Sturmian bounds for H₉⁸⁺ as a centred heptagonal pyramid

Nucleus 1 (charge 1) is at (0,0,0); nuclei 2–8 (charge 1) are at height z = 0, 2 from the z axis, at azimuths 0°, 360/7°, …, 2160/7°; nucleus 9 (charge 1) is at (0,0,1.2). They are held fixed. An electron in ℝ³, at distances r₁, …, r₉ from them, has H = −½Δ − 1/r₁ − … − 1/r₉ in atomic units. We enclose its ground energy E.

Bounds are rounded outwards (lower ones down, upper ones up), and the ratios Mv/v up for E's lower bound and down for its upper one. Gaps and percentages of −E come from the printed bounds.

The point group C₇v makes the sites within {2–8} equivalent. The table gives the distances Rᵢⱼ, the potential of the other charges Zⱼ, and ⟨H⟩ (rounded up) in each nucleus's own 1s orbital. Distances, overlaps and matrices are shown rounded, but used unrounded.
site | to 1 | to 2–8 | to 9 | Σ Zⱼ/Rᵢⱼ | 1s energy
1 | – | 2 (×7) | 1.2 | 4.33 | −4.47
2 | 2 | 1.74 (×2), 3.13 (×2), 3.90 (×2) | 2.33 | 3.23 | −3.58
9 | 1.2 | 2.33 (×7) | – | 3.83 | −4.07
Site 1 gives E ≤ −4.47, and merging all 9 units of charge gives E ≥ −40.5.

In the inner product of −½Δ + k²/2, k/rᵢ = Σₙ Pᵢₙ/n, where Pᵢₙ projects on the n² Sturmians of shell n about site i (hydrogen orbitals, all with exponent k). So H ≥ −k²/2 exactly when K = Σ ZᵢPᵢₙ/n is at most k (Birman–Schwinger). Past shell N, replacing 1/n by 1/(N+1) raises K and gives a lower bound on E, while replacing it by 0 gives an upper bound. As Σₙ Pᵢₙ = 1, either leaves a finite matrix.

For N = 1, K ≤ 4.5 + ½Σ ZᵢPᵢ₁, and that sum's nonzero eigenvalues are those of Mᵢⱼ = S(Rᵢⱼ)Zⱼ, with the overlap S(R) = (1+kR)e^(−kR). For a positive v, the top one lies between the least and greatest (Mv)ᵢ/vᵢ (Collatz–Wielandt). At k = 5.1, S(1.2) = 0.016, S(1.74) = 0.0014 and the rest are under 0.0005. Here are M, with its columns summed over equivalent sites, and a v:
M | 1 | 2–8 | 9 | v | Mv/v
1 | 1 | 0.003 | 0.016 | 1 | 1.019
2 | <0.001 | 1.003 | <0.001 | 1 | 1.004
9 | 0.016 | 0.001 | 1 | 1 | 1.017
So K ≤ 4.5 + 1.019/2 ≤ 5.1, and E ≥ −13.005.
For the upper bound, K ≥ Σ ZᵢPᵢ₁. At k = 1.75, S(1.2) = 0.380, S(1.74) = 0.194, S(2) = 0.136, S(2.33) = 0.086, S(3.13) = 0.027 and S(3.90) = 0.0085. Here are M, with its columns summed over equivalent sites, and a v:
M | 1 | 2–8 | 9 | v | Mv/v
1 | 1 | 0.951 | 0.380 | 3 | 2.013
2 | 0.136 | 1.459 | 0.086 | 2 | 1.791
9 | 0.380 | 0.600 | 1 | 3 | 1.779
So K reaches 1.779 ≥ 1.75, and E ≤ −1.53125.

More shells, with k tuned, give these bounds in interval arithmetic. Only functions invariant under C₇v are needed, as the ground state is positive.
N | functions | tail 9/(N+1) | lower | upper | gap/(−E) | time
1 | 3 | 9/2 | −12.6 | −1.6 | 230% | 20 ms
2 | 10 | 3 | −6.95 | −2.55 | 92% | 20 ms
3 | 22 | 9/4 | −5.28 | −3.43 | 39% | 10 ms
4 | 40 | 9/5 | −4.89 | −4.14 | 16% | 20 ms
6 | 98 | 9/7 | −4.797 | −4.738 | 1.2% | 30 ms
8 | 194 | 1 | −4.786 | −4.765 | 0.44% | 50 ms
12 | 550 | 9/13 | −4.7798 | −4.7735 | 0.13% | 0.3 s
16 | 1184 | 9/17 | −4.7785 | −4.7758 | 0.057% | 1.3 s
19 | 1896 | 9/20 | −4.7781 | −4.7764 | 0.036% | 3.8 s
From N = 12 to 19 the gap falls like N^−2.9. The upper bound passes site 1's −4.47 by N = 6. An uncertified Ritz calculation in 423 Gaussians gives −4.7774.

A cut only misprices the weight beyond it. Here, uncertified, are the N = 19 trial state's weights ⟨Pᵢₙ⟩ in percent, the Gaussians' ⟨1/rᵢ⟩ = −∂E/∂Zᵢ, and the same derivative of the N = 2 lower bound.
site | n=1 | 2 | 3 | 4 | 5 | 6 | n>6 | ⟨1/rᵢ⟩ | at N=2
1 | 40.0 | 39.7 | 16.1 | 2.8 | 0.9 | 0.1 | 0.4 | 1.21 | 2.36
2 | 1.9 | 7.5 | 20.7 | 32.7 | 25.5 | 8.5 | 3.2 | 0.504 | 1.18
9 | 18.1 | 34.5 | 33.5 | 11.6 | 0.9 | 0.6 | 0.8 | 0.910 | 2.25
So ⟨−½Δ⟩ ≈ −4.777 + 1.21 + 7×0.504 + 0.910 ≈ 0.87. Cutting only some sites from 12 shells to 2 drops the lower bound from −4.780 to −6.687 for {2–8} (40% of −E), −4.809 for {9} (0.61%) and −4.790 for {1} (0.21%).

Multiplying every length by t, at N = 12, with the nuclear repulsion U ≥ 15.40/t:
t | E | gap/(−E) | E + U at least
0.25 | [−13.7305, −13.7271] | 0.025% | 47.8
0.5 | [−8.3084, −8.3043] | 0.049% | 22.4
0.75 | [−6.0366, −6.0316] | 0.083% | 14.4
1 | [−4.7798, −4.7735] | 0.13% | 10.6
1.25 | [−3.9808, −3.9727] | 0.20% | 8.33
1.5 | [−3.428, −3.417] | 0.32% | 6.83
2 | [−2.715, −2.697] | 0.67% | 4.98
E rises with t (Lieb–Simon), so each row's lower bound holds out to the next, starting from −40.5 at t = 0. That keeps E + U above hydrogen's −0.5 for all t ≤ 2.